Choosing N-representability conditions beyond P, Q and G: 10 electrons in 9 orbitals of [NC···H···NH₂]⁻ with H1 1.18 Å from C and 1.41 Å from N4

The reacting complex [NC···H···NH₂]⁻, with H1 1.18 Å from C and 1.41 Å from N4, in a straight line. Bond lengths in Å: C–N3 1.14; N4–H5, N4–H6 1.01. We keep 10 electrons in 9 localized RHF/cc-pVDZ orbitals, and freeze the other 14. Filled in the mean field: 1 = σ(N4–H5), 2 = σ(N4–H6), 3 = σ(H1–C), 4 = σ(H1–N4), 5 = π(C–N3). Empty: 6 = π*(C–N3), 7 = σ*(N4–H5), 8 = σ*(N4–H6), 9 = σ*(C–H1–N4).

H = Σ h_pq E_pq + ½ Σ (pq|rs)(E_pq E_rs − δ_qr E_ps), where E_pq = a_p†a_q + b_p†b_q, and a and b annihilate up and down electrons. Our bounds are for this finite model, defined by these rounded integrals, with h_pq = h_qp, (pq|rs) = (qp|rs) = (rs|pq) and all others zero. Repulsion integrals under 15 were replaced by their mean field. All energies are in millihartree.
h11 = −3824, h22 = −3824, h33 = −3467, h44 = −3971, h55 = −2521, h66 = −2304, h77 = −2888, h88 = −2888, h99 = −2914, h12 = −206, h13 = −3, h14 = −219, h15 = 4, h17 = −525, h18 = −63, h19 = −30, h23 = −3, h24 = −219, h25 = −4, h27 = −63, h28 = −525, h29 = −30, h34 = −164, h39 = 131, h47 = −24, h48 = −24, h49 = −229, h56 = −329, h67 = 5, h68 = −5, h78 = 13, h79 = 11, h89 = 11
(11|11) = 734, (11|22) = 459, (11|33) = 227, (11|44) = 488, (11|55) = 150, (11|66) = 162, (11|77) = 666, (11|88) = 459, (11|99) = 332, (22|22) = 734, (22|33) = 227, (22|44) = 488, (22|55) = 150, (22|66) = 162, (22|77) = 459, (22|88) = 666, (22|99) = 332, (33|33) = 684, (33|44) = 340, (33|55) = 382, (33|66) = 455, (33|77) = 224, (33|88) = 224, (33|99) = 582, (44|44) = 704, (44|55) = 195, (44|66) = 217, (44|77) = 493, (44|88) = 493, (44|99) = 511, (55|55) = 530, (55|66) = 522, (55|77) = 149, (55|88) = 149, (55|99) = 306, (66|66) = 555, (66|77) = 161, (66|88) = 161, (66|99) = 361, (77|77) = 661, (77|88) = 464, (77|99) = 334, (88|88) = 661, (88|99) = 334, (99|99) = 663
(12|12) = 22, (14|14) = 30, (17|17) = 167, (18|18) = 21, (24|24) = 30, (27|27) = 21, (28|28) = 167, (35|35) = 21, (36|36) = 49, (39|39) = 117, (47|47) = 29, (48|48) = 29, (49|49) = 99, (56|56) = 146, (69|69) = 16, (78|78) = 23
(11|12) = 27, (11|14) = 34, (11|17) = 38, (11|27) = 31, (11|28) = 115, (11|39) = −44, (11|47) = 32, (11|48) = −20, (11|49) = 95, (11|56) = 24, (11|89) = −21, (22|12) = 27, (22|17) = 115, (22|18) = 31, (22|24) = 34, (22|28) = 38, (22|39) = −44, (22|47) = −20, (22|48) = 32, (22|49) = 95, (22|56) = 24, (22|79) = −21, (33|17) = 24, (33|28) = 24, (33|39) = 54, (33|49) = −97, (33|56) = 116, (44|14) = 34, (44|17) = 126, (44|19) = 15, (44|24) = 34, (44|28) = 126, (44|29) = 15, (44|34) = 17, (44|39) = −84, (44|49) = 92, (44|56) = 40, (44|78) = −32, (55|39) = 70, (55|49) = −41, (55|56) = −48, (66|34) = −15, (66|39) = 88, (66|49) = −51, (77|12) = 17, (77|14) = 23, (77|17) = 35, (77|27) = 21, (77|28) = 123, (77|39) = −44, (77|47) = 21, (77|49) = 101, (77|56) = 24, (77|89) = −18, (88|12) = 17, (88|17) = 123, (88|18) = 21, (88|24) = 23, (88|28) = 35, (88|39) = −44, (88|48) = 21, (88|49) = 101, (88|56) = 24, (88|79) = −18, (99|17) = 67, (99|19) = 18, (99|28) = 67, (99|29) = 18, (99|34) = 34, (99|39) = −56, (99|49) = −65, (99|56) = 88, (99|78) = −16
(12|18) = 18, (12|27) = 18, (12|78) = 16, (14|47) = 23, (17|28) = 58, (17|49) = 46, (18|27) = 15, (18|78) = 19, (24|48) = 23, (27|78) = 19, (28|49) = 46, (34|39) = −32, (34|49) = −19, (35|36) = 30, (35|69) = 16, (36|59) = 15, (36|69) = 24, (39|56) = 30, (49|56) = −16

How cheaply can we bound the energy E of the lowest singlet to within 1? The variational 2-RDM (two-electron reduced density matrix) lower bound, or bootstrap, is a semidefinite program. Its unknowns are the one- and two-body moments (expectation values), and it minimizes ⟨H⟩ under conditions that the true state meets. The moments that it finds, the minimizer, need not be those of any state. They can be taken real, and averaged over spin rotations. We start with the sum rules ⟨N⟩ = 10, ⟨E_pq N⟩ = 10⟨E_pq⟩ and ⟨S²⟩ = 0, and with ⟨O†O⟩ ≥ 0 for every O that removes two electrons (the P condition), adds two (Q) or moves one (G). At each step we try further conditions, going on to larger ones, up to a limit, if none gains much. We shortlist them by their results, and from that list keep the cheapest that meets the target, or else the cheapest that gains at least three quarters as much as the best.

For orbital 1, say, α1 = a1†a1, β1 = b1†b1, α1′ = 1 − α1, n1 = E11, m1 = 2 − n1, S1 is its spin, and z1, s1 and d1 project on zero, single and double occupation. A configuration lists the number of electrons in each orbital. The upper bound comes from a trial state, here the lowest singlet eigenvector, at −19690.56. Its main configurations, with their weights rounded down, are 222220000 94.6%, 222202000 2.4%, 022220200 0.76%, 202220020 0.76%, 220220002 0.28%, 222020002 0.20%. Numbers are computed in floating point unless they are called proved. Proved bounds are rounded outwards. Unproved energies and gains can be off by 1 in their last digit, as we round them so that they add up. Working uses the printed numbers, an expectation value given without working uses the unrounded moments, and a 0 may be a small number rounded.

Step 1. P, Q and G give −19698.38, which leaves a gap of 7.82. We show a few of the moments, rounded, in units of 10⁻⁴. We mostly pick ones that differ a lot from the trial state's, or that a test below depends on.
moment | meaning | trial state | minimizer
z3 | σ(H1–C) empty | 39 | 63
m3n6 | holes in σ(H1–C) times electrons in π*(C–N3) | 54 | 189
m3n9 | holes in σ(H1–C) times electrons in σ*(C–H1–N4) | 134 | 246
n6n7 | electrons in π*(C–N3) times electrons in σ*(N4–H5) | 11 | 223
n6n8 | electrons in π*(C–N3) times electrons in σ*(N4–H6) | 11 | 223
S3·S5 | spin correlation of σ(H1–C) and π(C–N3) | −9 | −10
E93² | a pair from σ(H1–C) to σ*(C–H1–N4) | −1085 | −1347
Against the trial state, the minimizer changes the terms of H that move no electrons by +10.2. Among the others, it saves most on moving a pair from σ(H1–C) to σ*(C–H1–N4) (−3.1), then a pair from σ(H1–N4) to σ*(C–H1–N4) (−2.4), then a pair from σ(N4–H5) to σ*(N4–H5) (−1.8).
With K = n6 + n7 + n8 + n9 electrons excited, ⟨K(K − 1)⟩/⟨K⟩ would be 1 for double excitations alone. It is 1.07 in the trial state and 2.39 in the minimizer, whose excitations come in larger bunches.

Erdahl's T2 condition is ⟨O†O + OO†⟩ ≥ 0 for any sum O of products of a creator followed by two annihilators. The three-body terms cancel. The negative eigenvalues of the whole T2 matrix, over spin orbitals, add up to −12750 in those units, with most weight on products of the orbitals 3†49 (2%), 5†16 (2%), 5†26 (2%) and 6†57 (2%).

To find the numbered tests, we scan thousands of simple inequalities at the minimizer, and pick a few that it breaks, favouring short ones with a large estimated gain.

(1) An odd number of electrons in σ(H1–C), π*(C–N3) and σ*(C–H1–N4) leaves a net spin. With Y = m3 − n6 − n9 + 1 and T = S3 − S6 − S9, Y + 2Tz is odd, so its square is at least 1, and averaging over rotations gives 3Y² + 4T² ≥ 3.
⟨Y²⟩ = ⟨1 + 3 m3 − n6 − n9 + 2 z3 + 2 d6 + 2 d9 − 2 m3n6 − 2 m3n9 + 2 n6n9⟩ = 10000 + 3(135) − 617 − 182 + 2(63) + 2(278) + 2(84) − 2(189) − 2(246) + 2(120) = 9826
⟨T²⟩ = ⟨¾ s3 + ¾ s6 + ¾ s9 − 2 S3·S6 − 2 S3·S9 + 2 S6·S9⟩ = ¾(9) + ¾(61) + ¾(14) − 2(2) − 2(−1) + 2(−6) = 49
⟨3Y² + 4T² − 3⟩ = 3(9826) + 4(49) − 30000 = −326, which is impossible. The trial state gives 59. Mixing in 326/385 ≈ 85% of the trial state would repair it, so alone it can close at most that much of the gap.

(2) W = 3 S3·S5 + S3·S4 vanishes unless σ(H1–C) has an unpaired electron. If only orbital 5 has one too, W ≥ −9/4, and if only 4 has, W ≥ −¾. If both have, W is 1 in the quartet and −1 ± ½√7 in the doublets. So, rounding down, W ≥ −(19/8) s3.
⟨(19/8) s3 + 3 S3·S5 + S3·S4⟩ = (19/8)(9) + 3(−10) + (−1) ≈ −9.6, which is impossible. The trial state gives 6.5. So alone it can close at most 9.6/16.1 ≈ 60% of the gap.

T2′ extends T2 by letting each of its two squares add its own single annihilators, on any of the same orbitals, to O. Braces limit O to some orbitals. Three sets in braces give the orbitals for each of O's three factors. We can ask that a few orbitals have a positive reduced density matrix, with only the electron numbers and spins that the other orbitals can complete. Its higher moments are new unknowns, shared with any other condition on those orbitals.
A condition's cost is its number of Lagrange multipliers: one for an equation or inequality, and r(r + 1)/2 for each spin block with r rows, which makes 10044 for P, Q and G. Its least eigenvalue is that of its matrix at the current minimizer, in the moments' units, with a row for each distinct product of operators. Its gain is the rise in the bound when we add it and solve again. A density matrix has a row for each allowed state. Higher moments are chosen to make the least eigenvalue as large as possible, even where kept conditions share them.
To search for good orbitals for a type of condition, we estimate the gains of many choices, solve with up to three of the most promising, and list the best. Other candidates may just take the orbitals of a numbered test. In all we solve with 10 conditions, and list 7.
condition | cost | least eigenvalue | gain
(2) alone | 1 | – | 0.05
(1) alone | 1 | – | 0.13
density matrix of {3,4,5} | 105 | −1.7 | 0.26
density matrix of {3,6,9} | 105 | −1.8 | 0.98
density matrix of {3,4,9} | 105 | −2.7 | 1.35
T2′ on {3,4,9} | 606 | −43 | 1.04
T2′ on {3,5,6,9}†{3,9}{3,5,6,9} | 1806 | −47 | 1.80
We keep the density matrix of {3,4,9}, and the gap falls to 6.47.

Step 2.
moment | meaning | trial state | minimizer
d7 | σ*(N4–H5) doubly occupied | 85 | 101
m3n6 | holes in σ(H1–C) times electrons in π*(C–N3) | 54 | 154
m4n7 | holes in σ(H1–N4) times electrons in σ*(N4–H5) | 29 | 119
n6n7 | electrons in π*(C–N3) times electrons in σ*(N4–H5) | 11 | 258
E93² | a pair from σ(H1–C) to σ*(C–H1–N4) | −1085 | −1259
⟨K(K − 1)⟩/⟨K⟩ is 2.40, against 1.07 in the trial state.

T1 is like T2, but for products of three annihilators. The negative eigenvalues of T1 add up to −2532, led by 157 (7%), 258 (7%), 369 (6%) and 479 (3%). Those of T2 add up to −12341, led by 6†57 (2%), 6†58 (2%), 6†56 (2%) and 5†39 (2%).

(3) This tests a diagonal element of T1 on σ(N4–H5), σ(H1–N4) and σ*(N4–H5), with u = a1a4a7, writing (u,v) for ⟨u†v + vu†⟩.
(u,u) = ⟨α1α4α7 + α1′α4′α7′⟩ = ⟨½ n7 + ¼ m1m4 − ¼ m1n7 − ¼ m4n7 + ⅓ S1·S4 + ⅓ S1·S7 + ⅓ S4·S7⟩ = ½(223) + ¼(73) − ¼(401) − ¼(119) + ⅓(−4) + ⅓(−18) + ⅓(1) = −7.25, which is impossible. The trial state gives 2.4.

(4) An odd number of electrons in σ(H1–C), π(C–N3), π*(C–N3) and σ*(C–H1–N4) leaves a net spin. With Y = m3 + m5 − n6 − n9 + 1 and T = S3 + S5 + S6 + S9, Y + 2Tz is odd, so 3Y² + 4T² ≥ 3.
⟨Y²⟩ = ⟨1 + 3 m3 + 3 m5 − n6 − n9 + 2 z3 + 2 z5 + 2 d6 + 2 d9 + 2 m3m5 − 2 m3n6 − 2 m3n9 − 2 m5n6 − 2 m5n9 + 2 n6n9⟩ = 10000 + 3(124) + 3(542) − 582 − 196 + 2(56) + 2(259) + 2(277) + 2(78) + 2(83) − 2(154) − 2(216) − 2(1072) − 2(65) + 2(80) = 9872
⟨T²⟩ = ⟨¾ s3 + ¾ s5 + ¾ s6 + ¾ s9 + 2 S3·S5 + 2 S3·S6 + 2 S3·S9 + 2 S5·S6 + 2 S5·S9 + 2 S6·S9⟩ = ¾(12) + ¾(24) + ¾(28) + ¾(39) + 2(−11) + 2(5) + 2(−2) + 2(−8) + 2(2) + 2(−13) = 23.25
⟨3Y² + 4T² − 3⟩ = 3(9872) + 4(23.25) − 30000 = −291, which is impossible. The trial state gives 1.9.

(5) The spin of σ*(N4–H5) can't pair fully with σ(N4–H5) and σ*(N4–H6) at once. They have spin j ≤ 1, and its product with a spin ½ is at least −(j + 1)/2. So S7·(S1 + S8) ≥ −s7.
⟨s7 + S1·S7 + S7·S8⟩ = 22 + (−18) + (−11) = −7, which is impossible. The trial state gives 3.7.

The Brillouin conditions are ⟨[H, E_pq]⟩ = 0, which holds in any eigenstate.
We solve with 13 conditions, and list 10.
condition | cost | least eigenvalue | gain
T1 on {1}{4}{7} | 4 | −7.1 | 0.08
Brillouin conditions | 36 | – | 0.01
T1 on {1,4,7} | 37 | −7.1 | 0.13
density matrix of {1,7,8} | 105 | −1.2 | 0.17
(5) for every choice of orbitals | 252 | – | 0.04
T2′ on {3,5,6} | 606 | −12 | 0.31
density matrix of {3,5,6,9} | 945 | −0.63 | 2.56
T2′ on {3,5,6,9}†{3,9}{3,5,6,9} | 1806 | −31 | 1.35
T1 on {1,2,4}{1,4,7,8}{2,4,5,7,8} | 1901 | −46 | 1.41
T2′ on {1,4,7,8}†{7,8}{1,2,7,8} | 1921 | −26 | 1.00
We keep the density matrix of {3,5,6,9}, and the gap falls to 3.91.

Step 3.
moment | meaning | trial state | minimizer
m4n6 | holes in σ(H1–N4) times electrons in π*(C–N3) | 9 | 141
n6n7 | electrons in π*(C–N3) times electrons in σ*(N4–H5) | 11 | 384
n6n8 | electrons in π*(C–N3) times electrons in σ*(N4–H6) | 11 | 384
E71² | a pair from σ(N4–H5) to σ*(N4–H5) | −1777 | −1880
E87n9 | an electron from σ*(N4–H5) to σ*(N4–H6), times electrons in σ*(C–H1–N4) | −1 | 57
⟨K(K − 1)⟩/⟨K⟩ is 2.73, against 1.07 in the trial state.

The negative eigenvalues of T1 add up to −2379, led by 469 (7%), 157 (4%), 258 (4%) and 169 (4%). Those of T2 add up to −11251, led by 6†57 (4%), 6†58 (4%), 5†16 (3%) and 5†26 (3%).

(6) This tests the amplitude for moving an electron from σ*(N4–H5) to σ*(N4–H6) with the T1 operators u = a4b7a9 and v = a4b8a9.
(u,u) = ⟨α4β7α9 + α4′β7′α9′⟩ = ⟨½ m4 − ¼ m4n7 − ¼ m4n9 + ¼ n7n9 − ⅓ S4·S7 + ⅓ S4·S9 − ⅓ S7·S9⟩ = ½(109) − ¼(110) − ¼(161) + ¼(79) − ⅓(−1) + ⅓(−22) − ⅓(−1) ≈ −0.2, which is already impossible
(v,v) = ⟨α4β8α9 + α4′β8′α9′⟩ = ⟨½ m4 − ¼ m4n8 − ¼ m4n9 + ¼ n8n9 − ⅓ S4·S8 + ⅓ S4·S9 − ⅓ S8·S9⟩ = ½(109) − ¼(110) − ¼(161) + ¼(79) − ⅓(−1) + ⅓(−22) − ⅓(−1) ≈ −0.2, which is already impossible
(u,v) = ⟨−b8†b7α4′ + b8†b7α9⟩ = ⟨−⅓ E87m4 + ⅓ E87n9 + ⅙ E84E47 + ⅙ E97E89⟩ = −⅓(−29) + ⅓(57) + ⅙(−12) + ⅙(−27) ≈ 22.2
For O = u − v, (O,O) = −0.2 + (−0.2) − 2(22.2) ≈ −45, which is impossible. The trial state gives 8.3. So alone it can close at most 45/53.3 ≈ 84% of the gap.

(7) An odd number of electrons in σ(H1–N4), π*(C–N3) and σ*(C–H1–N4) leaves a net spin. With Y = m4 − n6 − n9 + 1 and T = S4 + S6 + S9, Y + 2Tz is odd, so 3Y² + 4T² ≥ 3.
⟨Y²⟩ = ⟨1 + 3 m4 − n6 − n9 + 2 z4 + 2 d6 + 2 d9 − 2 m4n6 − 2 m4n9 + 2 n6n9⟩ = 10000 + 3(109) − 557 − 165 + 2(39) + 2(265) + 2(59) − 2(141) − 2(161) + 2(35) = 9797
⟨T²⟩ = ⟨¾ s4 + ¾ s6 + ¾ s9 + 2 S4·S6 + 2 S4·S9 + 2 S6·S9⟩ = ¾(31) + ¾(26) + ¾(46) + 2(9) + 2(−22) + 2(−14) = 23.25
⟨3Y² + 4T² − 3⟩ = 3(9797) + 4(23.25) − 30000 = −516, which is impossible. The trial state gives 180. So alone it can close at most 516/696 ≈ 74% of the gap.

We solve with 10 conditions, and list 7.
condition | cost | least eigenvalue | gain
(6) alone | 1 | – | 0.10
(7) alone | 1 | – | 0.06
T1 on {4,7,8,9} | 220 | −23 | 0.12
T2′ on {4,5,9} | 606 | −22 | 0.05
density matrix of {1,2,7,8} | 945 | −0.63 | 1.19
T1 on {1,2,4}{1,4,7,8}{2,4,5,7,8} | 1901 | −18 | 1.01
T2 on {1,2,7,8}†{1,2}{2,4,7,8} | 2236 | −22 | 0.84
We keep the density matrix of {1,2,7,8}, and the gap falls to 2.72.

Step 4.
moment | meaning | trial state | minimizer
m4n9 | holes in σ(H1–N4) times electrons in σ*(C–H1–N4) | 120 | 161
n6n7 | electrons in π*(C–N3) times electrons in σ*(N4–H5) | 11 | 224
n6n8 | electrons in π*(C–N3) times electrons in σ*(N4–H6) | 11 | 224
E94² | a pair from σ(H1–N4) to σ*(C–H1–N4) | −912 | −1004
E87n9 | an electron from σ*(N4–H5) to σ*(N4–H6), times electrons in σ*(C–H1–N4) | −1 | 50
Against the trial state, the minimizer changes the terms of H that move no electrons by +5.55. Among the others, it saves most on moving a pair from σ(H1–N4) to σ*(C–H1–N4) (−0.91), then two electrons from σ(H1–C) and π(C–N3) to π*(C–N3) and σ*(C–H1–N4) (−0.80), then a pair from σ(N4–H5) to σ*(N4–H5) (−0.67).
⟨K(K − 1)⟩/⟨K⟩ is 2.05, against 1.07 in the trial state.

The negative eigenvalues of T1 add up to −1429, led by 469 (13%), 157 (7%), 258 (7%) and 479 (5%). Those of T2 add up to −6808, led by 5†49 (3%), 5†46 (3%), 6†56 (2%) and 5†56 (2%).

(8) This tests the amplitude for moving an electron from σ*(N4–H5) to σ*(N4–H6) with the T1 operators u = a4a7a9 and v = a4a8a9.
(u,u) = ⟨α4α7α9 + α4′α7′α9′⟩ = ⟨½ m4 − ¼ m4n7 − ¼ m4n9 + ¼ n7n9 + ⅓ S4·S7 + ⅓ S4·S9 + ⅓ S7·S9⟩ = ½(108) − ¼(86) − ¼(161) + ¼(83) + ⅓(−1) + ⅓(−23) + ⅓(0) = 5
(v,v) = ⟨α4α8α9 + α4′α8′α9′⟩ = ⟨½ m4 − ¼ m4n8 − ¼ m4n9 + ¼ n8n9 + ⅓ S4·S8 + ⅓ S4·S9 + ⅓ S8·S9⟩ = ½(108) − ¼(86) − ¼(161) + ¼(83) + ⅓(−1) + ⅓(−23) + ⅓(0) = 5
(u,v) = ⟨−a8†a7α4′ + a8†a7α9⟩ = ⟨−⅙ E87m4 + ⅙ E87n9 − ⅙ E84E47 − ⅙ E97E89⟩ = −⅙(−34) + ⅙(50) − ⅙(−13) − ⅙(−23) = 20
For O = u − v, (O,O) = 5 + 5 − 2(20) = −30, which is impossible. The trial state gives 8.3. So alone it can close at most 30/38.3 ≈ 78% of the gap.

Doublet or quartet limits O to that spin.
We solve with 22 conditions, and list 12. From a long list like this one we also drop some at random, but never the best of all.
condition | cost | least eigenvalue | gain
(8) alone | 1 | – | 0.05
T1 on {4}{9}{7,8} | 13 | −16 | 0.06
density matrices of {1,4,9}, {4,5,6}, {4,5,9} and {4,6,9} | 420 | −3.0 | 0.26
T2 on {1,2,4,5,9}†{4,9}{1,2,9} | 1865 | −28 | 0.25
T1 on {1,2,4}{1,4,7,8}{2,4,5,7,8} | 1901 | −23 | 0.31
T1 on {1,2,4}{4,8,9}{2,6,7,8} | 2155 | −28 | 0.48
T1 on {1,2,4,7,8,9} | 2695 | −21 | 0.58
T1 on {4,7,9}{1,2,8,9}{2,4,6,7,8,9} | 3705 | −28 | 0.53
T1 on {1,2,4}{2,4,7,8}{1,2,3,5,7,8,9} | 5554 | −23 | 0.67
T1 on {1,2,4,6,7,8,9} | 6958 | −28 | 0.74
T2′ on {1,2,4,8,9} | 10455 | −23 | 0.36
quartet T2 on {1,2,3,4,6,9}†{1,4,5,6,7,8,9}{2,4,5,6,7,8,9} | 14196 | −27 | 0.59
We keep T1 on {1,2,4,7,8,9}, and the gap falls to 2.14.

Step 5.
moment | meaning | trial state | minimizer
m4m5 | holes in σ(H1–N4) times holes in π(C–N3) | 8 | 175
m4n6 | holes in σ(H1–N4) times electrons in π*(C–N3) | 9 | 165
m4n9 | holes in σ(H1–N4) times electrons in σ*(C–H1–N4) | 120 | 152
m5n7 | holes in π(C–N3) times electrons in σ*(N4–H5) | 11 | 175
E63E95 | electrons from σ(H1–C) to π*(C–N3) and from π(C–N3) to σ*(C–H1–N4) | −224 | −331
⟨K(K − 1)⟩/⟨K⟩ is 1.86, against 1.07 in the trial state.

The negative eigenvalues of T1 add up to −1284, led by 469 (18%), 157 (10%), 258 (10%) and 466 (5%). Those of T2 add up to −5616, led by 5†46 (5%), 5†49 (4%), 6†56 (3%) and 6†17 (2%).

(9) This tests the spins and occupations of σ(H1–N4), π*(C–N3) and σ*(C–H1–N4) with the T1 operators u = a4b6a9 and v = b4a6a9.
(u,u) = ⟨α4β6α9 + α4′β6′α9′⟩ = ⟨½ m4 − ¼ m4n6 − ¼ m4n9 + ¼ n6n9 − ⅓ S4·S6 + ⅓ S4·S9 − ⅓ S6·S9⟩ = ½(102) − ¼(165) − ¼(152) + ¼(34) − ⅓(8) + ⅓(−23) − ⅓(−15) ≈ −25.1, which is already impossible
(v,v) = ⟨β4α6α9 + β4′α6′α9′⟩ = ⟨½ m4 − ¼ m4n6 − ¼ m4n9 + ¼ n6n9 − ⅓ S4·S6 − ⅓ S4·S9 + ⅓ S6·S9⟩ = ½(102) − ¼(165) − ¼(152) + ¼(34) − ⅓(8) − ⅓(−23) + ⅓(−15) = −19.75, which is already impossible
(u,v) = ⟨−a4†b6†b4a6⟩ = ⟨⅔ S4·S6⟩ = ⅔(8) ≈ 5.3
For O = 2u − v, (O,O) = 4(−25.1) + (−19.75) − 4(5.3) ≈ −141, which is impossible. The trial state gives 76.

We solve with 14 conditions, and list 11.
condition | cost | least eigenvalue | gain
(9) with any coefficients | 3 | −28 | 0.10
T1 on {4}{6}{9} | 4 | −30 | 0.11
quartet T2 on {5,6}†{4}{3,9} | 10 | −35 | 0.15
Brillouin conditions | 36 | – | 0.01
T1 on {4}{5,6,9}{3,4,6,7} | 246 | −39 | 0.21
density matrices of {3,4,5}, {3,4,6}, {4,5,6} and {4,5,9} | 420 | −3.7 | 0.24
density matrix of {4,5,6,9} | 945 | −1.1 | 0.31
T2′ on {4,5,6,9} | 2928 | −72 | 0.20
T1 on {1,2,4,6,7,8,9} | 6958 | −34 | 0.16
T2′ on {1,3,4,5,6,9} | 30201 | −109 | 0.87
all of T1 | 32490 | −47 | 0.73
We keep T2′ on {1,3,4,5,6,9}, and the gap falls to 1.27.

Step 6.
moment | meaning | trial state | minimizer
m2m5 | holes in σ(N4–H6) times holes in π(C–N3) | 10 | 224
m2n6 | holes in σ(N4–H6) times electrons in π*(C–N3) | 11 | 210
m2n8 | holes in σ(N4–H6) times electrons in σ*(N4–H6) | 355 | 370
E82² | a pair from σ(N4–H6) to σ*(N4–H6) | −1777 | −1803
E94² | a pair from σ(H1–N4) to σ*(C–H1–N4) | −912 | −967
⟨K(K − 1)⟩/⟨K⟩ is 1.58, against 1.07 in the trial state.

The negative eigenvalues of T1 add up to −647, led by 268 (17%), 157 (12%), 568 (8%) and 569 (7%). Those of T2 add up to −2775, led by 5†28 (4%), 5†26 (4%), 6†17 (3%) and 5†56 (3%).

(10) This tests the amplitude for moving an electron from π*(C–N3) to σ*(N4–H5) with the T1 operators u = a2a6a8 and v = a2a7a8.
(u,u) = ⟨α2α6α8 + α2′α6′α8′⟩ = ⟨½ m2 − ¼ m2n6 − ¼ m2n8 + ¼ n6n8 + ⅓ S2·S6 + ⅓ S2·S8 + ⅓ S6·S8⟩ = ½(205) − ¼(210) − ¼(370) + ¼(145) + ⅓(−1) + ⅓(−19) + ⅓(−2) ≈ −13.6, which is already impossible
(v,v) = ⟨α2α7α8 + α2′α7′α8′⟩ = ⟨½ m2 − ¼ m2n7 − ¼ m2n8 + ¼ n7n8 + ⅓ S2·S7 + ⅓ S2·S8 + ⅓ S7·S8⟩ = ½(205) − ¼(33) − ¼(370) + ¼(33) + ⅓(5) + ⅓(−19) + ⅓(−9) ≈ 2.3
(u,v) = ⟨−a7†a6α2′ + a7†a6α8⟩ = ⟨−⅙ E76m2 + ⅙ E76n8 − ⅙ E72E26 − ⅙ E86E78⟩ = −⅙(−4) + ⅙(15) − ⅙(−6) − ⅙(−21) ≈ 7.7
For O = 2u − v, (O,O) = 4(−13.6) + 2.3 − 4(7.7) ≈ −83, which is impossible. The trial state gives 10.7.

We solve with 7 conditions, and list 6.
condition | cost | least eigenvalue | gain
density matrix of {1,6,7,8} | 945 | −0.30 | 0.01
density matrix of {2,6,7,8} | 945 | −0.45 | 0.02
T2′ on {2,5,6,8}†{1,2,5,8}{5,6,7,8} | 9128 | −54 | 0.01
T2 on {1,2,5,6,7,8,9}†{1,2,5,8}{2,5,6,7,8} | 28504 | −40 | 0.02
quartet T2 on {1,2,4,6,7,8,9}†{1,3,4,5,6,7,8,9}{2,3,4,5,6,7,8,9} | 31878 | −19 | 0.19
all of T1 | 32490 | −24 | 0.23
We keep quartet T2 on {1,2,4,6,7,8,9}†{1,3,4,5,6,7,8,9}{2,3,4,5,6,7,8,9}, and the gap falls to 1.08.

Step 7.
moment | meaning | trial state | minimizer
m2m5 | holes in σ(N4–H6) times holes in π(C–N3) | 10 | 70
m2n6 | holes in σ(N4–H6) times electrons in π*(C–N3) | 11 | 75
m3n9 | holes in σ(H1–C) times electrons in σ*(C–H1–N4) | 134 | 142
m4n9 | holes in σ(H1–N4) times electrons in σ*(C–H1–N4) | 120 | 138
E94² | a pair from σ(H1–N4) to σ*(C–H1–N4) | −912 | −954
Against the trial state, the minimizer changes the terms of H that move no electrons by +2.78. Among the others, it saves most on moving a pair from σ(H1–N4) to σ*(C–H1–N4) (−0.41), then a pair from σ(N4–H6) to σ*(N4–H6) (−0.34), then two electrons from σ(N4–H5) and σ(N4–H6) to σ*(N4–H5) and σ*(N4–H6) (−0.34).
⟨K(K − 1)⟩/⟨K⟩ is 1.30, against 1.07 in the trial state.

The negative eigenvalues of T1 add up to −81, led by 268 (22%), 349 (10%), 568 (10%) and 178 (8%). Those of T2 add up to −306, led by 6†56 (4%), 5†28 (4%), 8†28 (3%) and 5†56 (3%).

(11) An odd number of electrons in σ(H1–C), σ(H1–N4), π(C–N3) and σ*(C–H1–N4) leaves a net spin. With Y = m3 + m4 + m5 − n9 − 1 and T = S3 + S4 + S5 + S9, Y + 2Tz is odd, so 3Y² + 4T² ≥ 3.
⟨Y²⟩ = ⟨1 − m3 − m4 − m5 + 3 n9 + 2 z3 + 2 z4 + 2 z5 + 2 d9 + 2 m3m4 + 2 m3m5 − 2 m3n9 + 2 m4m5 − 2 m4n9 − 2 m5n9⟩ = 9965
⟨T²⟩ = ⟨¾ s3 + ¾ s4 + ¾ s5 + ¾ s9 + 2 S3·S4 + 2 S3·S5 + 2 S3·S9 + 2 S4·S5 + 2 S4·S9 + 2 S5·S9⟩ = 20
⟨3Y² + 4T² − 3⟩ = 3(9965) + 4(20) − 30000 = −25, which is impossible. The trial state gives 12.3.

condition | cost | least eigenvalue | gain
density matrix of {3,4,5,9} | 945 | −0.01 | 0.06
T2′ on {1,2,4,7,8,9}†{1,2,7,8,9}{1,2,4,7,8,9} | 28848 | −7.6 | 0.39
all of T1 | 32490 | −4.0 | 0.13
T2 on {2,3,4,5,6,7,8,9}†{2,3,4,6,8,9}{2,3,4,5,6,8,9} | 88116 | −8.2 | 0.05
We keep T2′ on {1,2,4,7,8,9}†{1,2,7,8,9}{1,2,4,7,8,9}, and the gap falls to 0.69.

These seven additions cost 95617, and meet the target. Leaving out each addition in turn would lose 0.04, 0.05, 0.00, 0.01, 0.44, 0.03 and 0.39. So quartet T2 on {1,2,4,6,7,8,9}†{1,3,4,5,6,7,8,9}{2,3,4,5,6,7,8,9}, the costliest that the target can spare, could now be dropped, which would save 31878 and leave a gap of 0.72. For comparison, P, Q and G would leave 2.46 with all of T1 at a cost of 32490, or 0.09 with all of T2′ at a cost of 332028.

For the conditions that we kept, the Lagrange multipliers write H as a constant plus terms with nonnegative expectation values (a sum-of-squares certificate, too long to print). Rounding them and the trial state, checking in exact arithmetic and rounding the result outwards proves −19691.25 ≤ E ≤ −19690.56.
Evaluating the certificate in the trial state shows where the remaining gap is, rounded so as to add up: 0.02 in P, 0.02 in Q, 0.23 in G, 0.03 in the density matrix of {3,4,9}, 0.01 in the density matrix of {3,5,6,9}, 0.02 in T1 on {1,2,4,7,8,9}, 0.16 in T2′ on {1,3,4,5,6,9}, 0.04 in quartet T2 on {1,2,4,6,7,8,9}†{1,3,4,5,6,7,8,9}{2,3,4,5,6,7,8,9} and 0.16 in T2′ on {1,2,4,7,8,9}†{1,2,7,8,9}{1,2,4,7,8,9}. The other condition has under 0.01.